The equation of state of the two-orbital Kanamori model on the dimerized chain

Spin-½ electrons move on an infinite one-dimensional lattice with sites A and B in each cell. Each site i also has a second orbital, labelled i′. Each cell's bonds, with the far end's cell offset in brackets, are of two types:
  α (strong): A–B, with t = 1, t′ = 0.5
  β (weak): B–A(1), with t = 0.5, t′ = 0.25
Each site has two bonds.

  H = Σ_bonds [−t T_ij − t′ T_i′j′] + Σ_sites [U d_i + U₂ d_i′ + U′ n_i n_i′ − J_H(2 S_i·S_i′ + (1/2) n_i n_i′ − P_ii′)],

with T_ij = Σ_σ (c†_iσ c_jσ + h.c.), n_i = n_i↑ + n_i↓, d_i = n_i↑ n_i↓, S_i the spin at i and P_ij = c†_i↑ c†_i↓ c_j↓ c_j↑ + h.c. Here U = 4, U₂ = 4, U′ = 2 and J_H = 1. Let e(n) be the ground-state energy per site at n electrons per site. What do bounds on it prove about the chemical potential, the charge gap at n = 5/2 and phase separation?

Bounds are rounded outwards (lower ones down, upper ones up), and the lines' intercepts down; a tiny safety margin can shift even round values. Percentages come from the printed numbers.

Lower bounds come from Anderson's argument. In a symmetry-averaged state equivalent terms have equal means, so one cell of H − μ Σ (n_i + n_i′) has the same mean as any cluster operator h with the same total coefficient for each type of term. That mean is at least the lowest level of h over all particle numbers, or the sum of these if several clusters share h. All sites are equivalent. The coefficients are optimized on the sites A0 B0 (I) and B0 A1 (II), and then on A0 B0 A1 B1, there with T_ij and S_i·S_j allowed on further pairs, in 7 s a point. Sites are named by position, so B1 is site B of cell 1. Upper bounds are from matrix-product states of bond dimension up to 56. The gap between the two is given relative to the energy that the upper bound gains over uncorrelated sites, filled at random so as to minimize just the on-site terms.

At n = 5/2, with sites numbered from 1 as listed, the coefficients on two sites, at μ = 5.69, round to
  h on I = −T_12 − 0.5 T_1′2′ + 1.18(P_11′ + P_22′)/2 − 2.67(S_1·S_1′ + S_2·S_2′)/2 + 5.32(d_1 + d_2)/2 + 3.76(d_1′ + d_2′)/2 + 2.01(n_1 n_1′ + n_2 n_2′)/2 − 7.22(n_1 + n_2)/2 − 6.01(n_1′ + n_2′)/2.
  h on II = −0.5 T_12 − 0.25 T_1′2′ + 0.82(P_11′ + P_22′)/2 − 1.33(S_1·S_1′ + S_2·S_2′)/2 + 2.68(d_1 + d_2)/2 + 4.24(d_1′ + d_2′)/2 + 0.99(n_1 n_1′ + n_2 n_2′)/2 − 4.16(n_1 + n_2)/2 − 5.37(n_1′ + n_2′)/2.
With 0, 1, 2, … electrons the lowest levels are about 0.00, −4.61, −8.31, −10.94, −13.042, −13.065, −12.56, −11.40, −9.34 on I; 0.00, −2.94, −5.49, −7.62, −9.36, −9.473, −9.458, −8.93, −8.18 on II. The proved minima give e ≥ [−13.0653 − 9.4726 + 5.69 × 5]/2 ≥ 2.956.

The table's other lower bounds, including all those on 4 sites, come from separate certificates that are not shown. Unless stated otherwise, what follows uses the better lower bound in each row. Each certificate holds at every density, as a line of slope μ below e(n).
n | lower bound, 2 sites | lower bound, 4 sites | upper bound | uncorrelated sites | gap | the better bound's line
1/2 | −0.751 | −0.635 | −0.577 | 0 | 10% | −0.36 − 0.55n
1 | −0.903 | −0.672 | −0.613 | 0 | 9.6% | −0.827 + 0.155n
3/2 | −0.544 | −0.240 | −0.156 | 0.500 | 13% | −2.067 + 1.218n
2 | 0.199 | 0.580 | 0.596 | 1.000 | 4.0% | −6.378 + 3.479n
5/2 | 2.956 | 3.260 | 3.350 | 4.000 | 14% | −11.303 + 5.825n
3 | 6.097 | 6.328 | 6.387 | 7.000 | 9.6% | −13.511 + 6.613n
7/2 | 9.749 | 9.865 | 9.923 | 10.500 | 10% | −16.641 + 7.573n
Exactly, e(0) = 0 and e(4) = 14.

Since e is convex, its slopes on either side of n lie between those of any chords to a lower and a higher density. The best chords give:
  n = 1/2: μ ≥ (−0.635 − 0)/0.5 ≥ −1.27 and μ ≤ (−0.613 + 0.635)/0.5 ≤ 0.05
  n = 1: μ ≥ (−0.672 + 0.577)/0.5 ≥ −0.19 and μ ≤ (−0.156 + 0.672)/0.5 ≤ 1.04
  n = 3/2: μ ≥ (−0.240 + 0.613)/0.5 ≥ 0.74 and μ ≤ (0.596 + 0.240)/0.5 ≤ 1.68
  n = 2: μ ≥ (0.580 + 0.156)/0.5 ≥ 1.47 and μ ≤ (3.350 − 0.580)/0.5 ≤ 5.54
  n = 5/2: μ ≥ (3.260 − 0.596)/0.5 ≥ 5.32 and μ ≤ (6.387 − 3.260)/0.5 ≤ 6.26
  n = 3: μ ≥ (6.328 − 3.350)/0.5 ≥ 5.95 and μ ≤ (9.923 − 6.328)/0.5 ≤ 7.19
  n = 7/2: μ ≥ (9.865 − 6.387)/0.5 ≥ 6.95 and μ ≤ (14 − 9.865)/0.5 ≤ 8.27
The charge gap at n = 5/2, the jump of the slope, is at most 6.26 − 5.32 = 0.94. Chords cannot show that it is positive.

If two densities coexist, e is linear between them. That rules out these pairs, and any that enclose them:
  0 and 1: mixed with weights 1/2 and 1/2, they have energy at least −0.336, but e(1/2) ≤ −0.577;
  1/2 and 3/2: mixed with weights 1/2 and 1/2, they have energy at least −0.438, but e(1) ≤ −0.613;
  1 and 2: mixed with weights 1/2 and 1/2, they have energy at least −0.046, but e(3/2) ≤ −0.156;
  3/2 and 5/2: mixed with weights 1/2 and 1/2, they have energy at least 1.510, but e(2) ≤ 0.596;
  2 and 3: mixed with weights 1/2 and 1/2, they have energy at least 3.454, but e(5/2) ≤ 3.350;
  5/2 and 7/2: mixed with weights 1/2 and 1/2, they have energy at least 6.562, but e(3) ≤ 6.387;
  3 and 4: mixed with weights 1/2 and 1/2, they have energy at least 10.164, but e(7/2) ≤ 9.923.

At a given μ the density minimizes e − μn. A line a + sn and a trial value Φ of e − μn then require a + (s − μ)n ≤ Φ.
  At μ = 1 the state with n = 3/2 reaches −1.656, so n ≥ (−1.656 + 0.827)/(0.155 − 1) ≥ 0.98 and n ≤ (−1.656 + 2.067)/(1.218 − 1) ≤ 1.89.
  At μ = 2.5 the state with n = 2 reaches −4.404, so n ≥ (−4.404 + 2.067)/(1.218 − 2.5) ≥ 1.82 and n ≤ (−4.404 + 6.378)/(3.479 − 2.5) ≤ 2.02.
  At μ = 4.5 the state with n = 2 reaches −8.404, so n ≥ (−8.404 + 6.378)/(3.479 − 4.5) ≥ 1.98 and n ≤ (−8.404 + 11.303)/(5.825 − 4.5) ≤ 2.19.
  At μ = 6 the state with n = 5/2 reaches −11.650, so n ≥ (−11.650 + 6.378)/(3.479 − 6) ≥ 2.09 and n ≤ (−11.650 + 13.511)/(6.613 − 6) ≤ 3.04.